Keeping one direction of a positive remainder for a quadratic-plus-quartic potential in two dimensions

(a) A particle in two dimensions has H = −∇² + V with V = r⁴ + 9r² (ħ²/2m = 1). E₀ is its lowest energy with angular momentum ℓ = 1. Compare V with a solvable potential, then improve that bound by the Cauchy–Schwarz inequality.
(b) As in (a), with ℓ = 2.
(c) As in (a), with ℓ = 3.

Bounds are rounded outwards (lower ones down, upper ones up). Percentages come from the rounded numbers as printed.

(a) Writing ψ = re^(iθ)f(r) makes f a radial function in 4 dimensions, with ∇²f = f″ + 3f′/r and weight r³.

With the harmonic potential V₀ = 100r²/9, H₀ has levels eₙ = (10/3)(4n + 4). It has φ = e^(−5r²/3) at energy e₀ = 40/3 and a gap Δ = 40/3 above it. The remainder P = V − V₀ + 9/8 is nonnegative,
  V − V₀ + 9/8 = r⁴ − 19r²/9 + 9/8 = (r² − 19/18)² + 7/648 ≥ 0
and dropping it gives E₀ ≥ 40/3 − 9/8 = 293/24.

Keep instead P ≥ |Pφ⟩⟨Pφ|/⟨P⟩ and H₀ ≥ e₀ + Δ(1 − |φ⟩⟨φ|). Their sum exceeds e₀ by at least the lower eigenvalue δ of a 2 × 2 matrix on the span of φ and Pφ, with trace Δ + ⟨P²⟩/⟨P⟩ and determinant Δ⟨P⟩. Averaging over the normalized φ², ⟨rⁿ⁺²⟩/⟨rⁿ⟩ = 3(n + 4)/20, so ⟨r²⟩ = 3/5, ⟨r⁴⟩ = 27/50, ⟨r⁶⟩ = 81/125 and ⟨r⁸⟩ = 243/250. Then
  ⟨P⟩ = ⟨r⁴ − 19r²/9 + 9/8⟩ = 27/50 − 19/15 + 9/8 = 239/600
  ⟨P²⟩ = ⟨r⁸ − 38r⁶/9 + 2173r⁴/324 − 19r²/4 + 81/64⟩ = 243/250 − 342/125 + 2173/600 − 57/20 + 81/64 = 6559/24000
  trace = 40/3 + (6559/24000)/(239/600) = 402077/28680 and determinant = 239/45
so E₀ ≥ 293/24 + δ = 293/24 + 402077/57360 − √((402077/57360)² − 239/45) > 12.5980. From above, φ itself gives E₀ ≤ 293/24 + 239/600 = 1891/150 < 12.6067.

Take f = (1 + 5r²/16)φ with φ = e^(−15r²/8), so that f′/φ = −75r³/64 − 25r/8. Averaging over the normalized φ², ⟨rⁿ⁺²⟩/⟨rⁿ⟩ = 2(n + 4)/15, so ⟨r²⟩ = 8/15, ⟨r⁴⟩ = 32/75, ⟨r⁶⟩ = 512/1125 and ⟨r⁸⟩ = 2048/3375. Then
  norm = ⟨25r⁴/256 + 5r²/8 + 1⟩ = 1/24 + 1/3 + 1 = 11/8
  kinetic = ⟨5625r⁶/4096 + 1875r⁴/256 + 625r²/64⟩ = 5/8 + 25/8 + 125/24 = 215/24
  potential = ⟨25r⁸/256 + 385r⁶/256 + 53r⁴/8 + 9r²⟩ = 8/135 + 154/225 + 212/75 + 24/5 = 226/27
and E₀ ≤ (215/24 + 226/27)/(11/8) = 3743/297 < 12.6027.

So 12.5980 ≤ E₀ ≤ 12.6027, a gap of 0.037% of the height above the bottom of the well. Numerically (uncertified) E₀ ≈ 12.60183. On the same scale the lower bounds 12.2083 and 12.5980 miss it by 3.1% and 0.030%, and the upper bounds 12.6067 and 12.6027 by 0.039% and 0.0069%. The projection recovers 99.0% of what dropping P lost.

(b) Writing ψ = r²e^(2iθ)f(r) makes f a radial function in 6 dimensions, with ∇²f = f″ + 5f′/r and weight r⁵.

With the harmonic potential V₀ = 100r²/9, H₀ has levels eₙ = (10/3)(4n + 6). It has φ = e^(−5r²/3) at energy e₀ = 20 and a gap Δ = 40/3 above it. The remainder P = V − V₀ + 9/8 is nonnegative,
  V − V₀ + 9/8 = r⁴ − 19r²/9 + 9/8 = (r² − 19/18)² + 7/648 ≥ 0
and dropping it gives E₀ ≥ 20 − 9/8 = 151/8.

Averaging over the normalized φ², ⟨rⁿ⁺²⟩/⟨rⁿ⟩ = 3(n + 6)/20, so ⟨r²⟩ = 9/10, ⟨r⁴⟩ = 27/25, ⟨r⁶⟩ = 81/50 and ⟨r⁸⟩ = 729/250. Then
  ⟨P⟩ = ⟨r⁴ − 19r²/9 + 9/8⟩ = 27/25 − 19/10 + 9/8 = 61/200
  ⟨P²⟩ = ⟨r⁸ − 38r⁶/9 + 2173r⁴/324 − 19r²/4 + 81/64⟩ = 729/250 − 171/25 + 2173/300 − 171/40 + 81/64 = 7439/24000
  trace = 40/3 + (7439/24000)/(61/200) = 35013/2440 and determinant = 61/15
so E₀ ≥ 151/8 + δ = 151/8 + 35013/4880 − √((35013/4880)² − 61/15) > 19.1642. From above, φ itself gives E₀ ≤ 151/8 + 61/200 = 959/50 = 19.18.

Take f = (1 + r²/2)φ with φ = e^(−2r²), so that f′/φ = −2r³ − 3r. Averaging over the normalized φ², ⟨rⁿ⁺²⟩/⟨rⁿ⟩ = (n + 6)/8, so ⟨r²⟩ = 3/4, ⟨r⁴⟩ = 3/4, ⟨r⁶⟩ = 15/16 and ⟨r⁸⟩ = 45/32. Then
  norm = ⟨r⁴/4 + r² + 1⟩ = 3/16 + 3/4 + 1 = 31/16
  kinetic = ⟨4r⁶ + 12r⁴ + 9r²⟩ = 15/4 + 9 + 27/4 = 39/2
  potential = ⟨r⁸/4 + 13r⁶/4 + 10r⁴ + 9r²⟩ = 45/128 + 195/64 + 15/2 + 27/4 = 2259/128
and E₀ ≤ (39/2 + 2259/128)/(31/16) = 4755/248 < 19.1734.

So 19.1642 ≤ E₀ ≤ 19.1734, a gap of 0.048% of the height above the bottom of the well. Numerically (uncertified) E₀ ≈ 19.17213. On the same scale the lower bounds 18.8750 and 19.1642 miss it by 1.5% and 0.041%, and the upper bounds 19.1800 and 19.1734 by 0.041% and 0.0066%. The projection recovers 97% of what dropping P lost.

(c) Writing ψ = r³e^(3iθ)f(r) makes f a radial function in 8 dimensions, with ∇²f = f″ + 7f′/r and weight r⁷.

With the harmonic potential V₀ = 100r²/9, H₀ has levels eₙ = (10/3)(4n + 8). It has φ = e^(−5r²/3) at energy e₀ = 80/3 and a gap Δ = 40/3 above it. The remainder P = V − V₀ + 9/8 is nonnegative,
  V − V₀ + 9/8 = r⁴ − 19r²/9 + 9/8 = (r² − 19/18)² + 7/648 ≥ 0
and dropping it gives E₀ ≥ 80/3 − 9/8 = 613/24.

Averaging over the normalized φ², ⟨rⁿ⁺²⟩/⟨rⁿ⟩ = 3(n + 8)/20, so ⟨r²⟩ = 6/5, ⟨r⁴⟩ = 9/5, ⟨r⁶⟩ = 81/25 and ⟨r⁸⟩ = 1701/250. Then
  ⟨P⟩ = ⟨r⁴ − 19r²/9 + 9/8⟩ = 9/5 − 38/15 + 9/8 = 47/120
  ⟨P²⟩ = ⟨r⁸ − 38r⁶/9 + 2173r⁴/324 − 19r²/4 + 81/64⟩ = 1701/250 − 342/25 + 2173/180 − 57/10 + 81/64 = 54853/72000
  trace = 40/3 + (54853/72000)/(47/120) = 430853/28200 and determinant = 47/9
so E₀ ≥ 613/24 + δ = 613/24 + 430853/56400 − √((430853/56400)² − 47/9) > 25.8914. From above, φ itself gives E₀ ≤ 613/24 + 47/120 = 389/15 < 25.9334.

Take f = (1 + r²/2)φ with φ = e^(−2r²), so that f′/φ = −2r³ − 3r. Averaging over the normalized φ², ⟨rⁿ⁺²⟩/⟨rⁿ⟩ = (n + 8)/8, so ⟨r²⟩ = 1, ⟨r⁴⟩ = 5/4, ⟨r⁶⟩ = 15/8 and ⟨r⁸⟩ = 105/32. Then
  norm = ⟨r⁴/4 + r² + 1⟩ = 5/16 + 1 + 1 = 37/16
  kinetic = ⟨4r⁶ + 12r⁴ + 9r²⟩ = 15/2 + 15 + 9 = 63/2
  potential = ⟨r⁸/4 + 13r⁶/4 + 10r⁴ + 9r²⟩ = 105/128 + 195/32 + 25/2 + 9 = 3637/128
and E₀ ≤ (63/2 + 3637/128)/(37/16) = 7669/296 < 25.9088.

So 25.8914 ≤ E₀ ≤ 25.9088, a gap of 0.067% of the height above the bottom of the well. Numerically (uncertified) E₀ ≈ 25.90569. On the same scale the lower bounds 25.5416 and 25.8914 miss it by 1.4% and 0.055%, and the upper bounds 25.9334 and 25.9088 by 0.11% and 0.012%. The projection recovers 96% of what dropping P lost.